An electron and a repulsive charge in a hard sphere with a field gradient

In atomic units and without spin, H = ½p² + 1/r − 10(2z² − x² − y²) in the continuum ball r < 1, with ψ = 0 at its wall. Enclose E, the lowest level with L_z = 1 and odd parity in z. Levels are counted within that sector.

Bounds are rounded outwards (lower ones and floors down, upper ones up). Gaps come from the printed numbers.

Split off U = −10(2z² − x² − y²), which is at least −20 in the ball. The rest separates, and local energies bound its first levels:
level | orbital | at least | with U = −20
1 | 3d | 18.23 | −1.77
2 | 5g | 34.91 | 14.91
3 | 4d | 43.38 | 23.38
4 | 7i | 56.60 | 36.60

Try f = r²(1 − r)Y(2, 1), where Y(ℓ, m) are normalized spherical harmonics with Condon–Shortley signs.
  (2z² − x² − y²)Y(2, 1) = r²[(2/7)Y(2, 1) + (2√6/7)Y(4, 1)], and ⟨r²⟩ = 28/55.
With ⟨½p²⟩ = 18 and ⟨1/r⟩ = 3/2, E ≤ 18 + 1.5 − 16/11 ≤ 18.05, and the variance is 133.5. Temple's bound E ≥ ⟨H⟩ − variance/(ρ − ⟨H⟩) needs a floor ρ under level 2 but above ⟨H⟩, and 14.91 is too low.

To raise it, replace U by sU − 20(1 − s), so that every level rises with s. A floor ρ for one level then stays valid at larger s. There, each negative root of (H − ρ)v = μ(H − ρ)²v in a basis gives a floor ρ + 1/μ for one of the levels below (Lehmann). With 56 polynomials, and each s chosen beforehand from their Ritz values:
s | floor used | new floors, from level 1 | seconds, given the matrices
0.65 | 36.60 for level 4 | 10.10, 26.21, 35.73 | 0.003
1 | 35.73 for level 3 | 16.23, 32.17 | 0.003
With ρ = 32.17 as the floor for level 2, the single function f gives about 18.045 − 133.5/14.13, so E ≥ 8.5. Four orthogonal functions, each normalized, do better:
function | row of H | row of H² | coefficient
r²(1 − r)Y(2, 1) | 18.0455, 5.6255, −3.7928, 0 | 459.183, 749.436, −229.196, −100.459 | 50
r²(1 − r)(r − 7/10)Y(2, 1) | 5.6255, 48.7344, −2.3529, −2.9083 | 749.436, 3999.927, −290.584, −516.972 | −11
r⁴(1 − r)Y(4, 1) | −3.7928, −2.3529, 37.5245, 16.6252 | −229.196, −290.584, 2281.865, 4216.687 | 3
r⁴(1 − r)(r − 11/14)Y(4, 1) | 0, −2.9083, 16.6252, 88.6521 | −100.459, −516.972, 4216.687, 16155.647 | −1
That mixture has ⟨H⟩ ≈ 44102.6526/2631 ≈ 16.7627, ⟨H²⟩ ≈ 768053.637/2631 ≈ 291.925 and variance 10.9, so 16.05 ≤ E ≤ 16.77.

Lehmann's lower bound is Temple's for the best mixture. Here it and Ritz's upper bound use polynomials in r, x, y and z that vanish at the wall, and Δ ≈ 15.9 is the distance to level 2.
degree | functions | Lehmann from 32.17 | Ritz | gap/Δ | seconds, given the matrices
3 | 1 | 8.5 | 18.1 | 0.60 | 0.003
4 | 2 | 16.06 | 17.05 | 0.062 | 0.004
5 | 4 | 16.16 | 16.43 | 0.017 | 0.004
6 | 6 | 16.230 | 16.256 | 0.0016 | 0.005
7 | 9 | 16.2327 | 16.2401 | 4.7e-4 | 0.006
9 | 16 | 16.23380 | 16.23397 | 1.1e-5 | 0.005
11 | 25 | 16.2338881 | 16.2338921 | 2.5e-7 | 0.005
The first floor, 14.91, is below E itself.

The best function has ⟨2z² − x² − y²⟩ ≈ 0.279 (f has 0.145), and its largest weights are 0.9558 on Y(2, 1), 0.0436 on Y(4, 1), 5.4e-4 on Y(6, 1) and 2.8e-6 on Y(8, 1) (uncertified).

Scaling the applied field:
factor | steps in s | level 2's floor before | after | lower | upper
0.1 | 1 | 32.91 | 34.67 | 18.1012 | 18.1013
0.3 | 1 | 28.91 | 34.17 | 17.7919 | 17.7920
0.7 | 2 | 20.91 | 33.06 | 16.9963 | 16.9964
1 | 2 | 14.91 | 32.17 | 16.2338 | 16.2339
1.3 | 2 | 8.91 | 31.24 | 15.3208 | 15.3209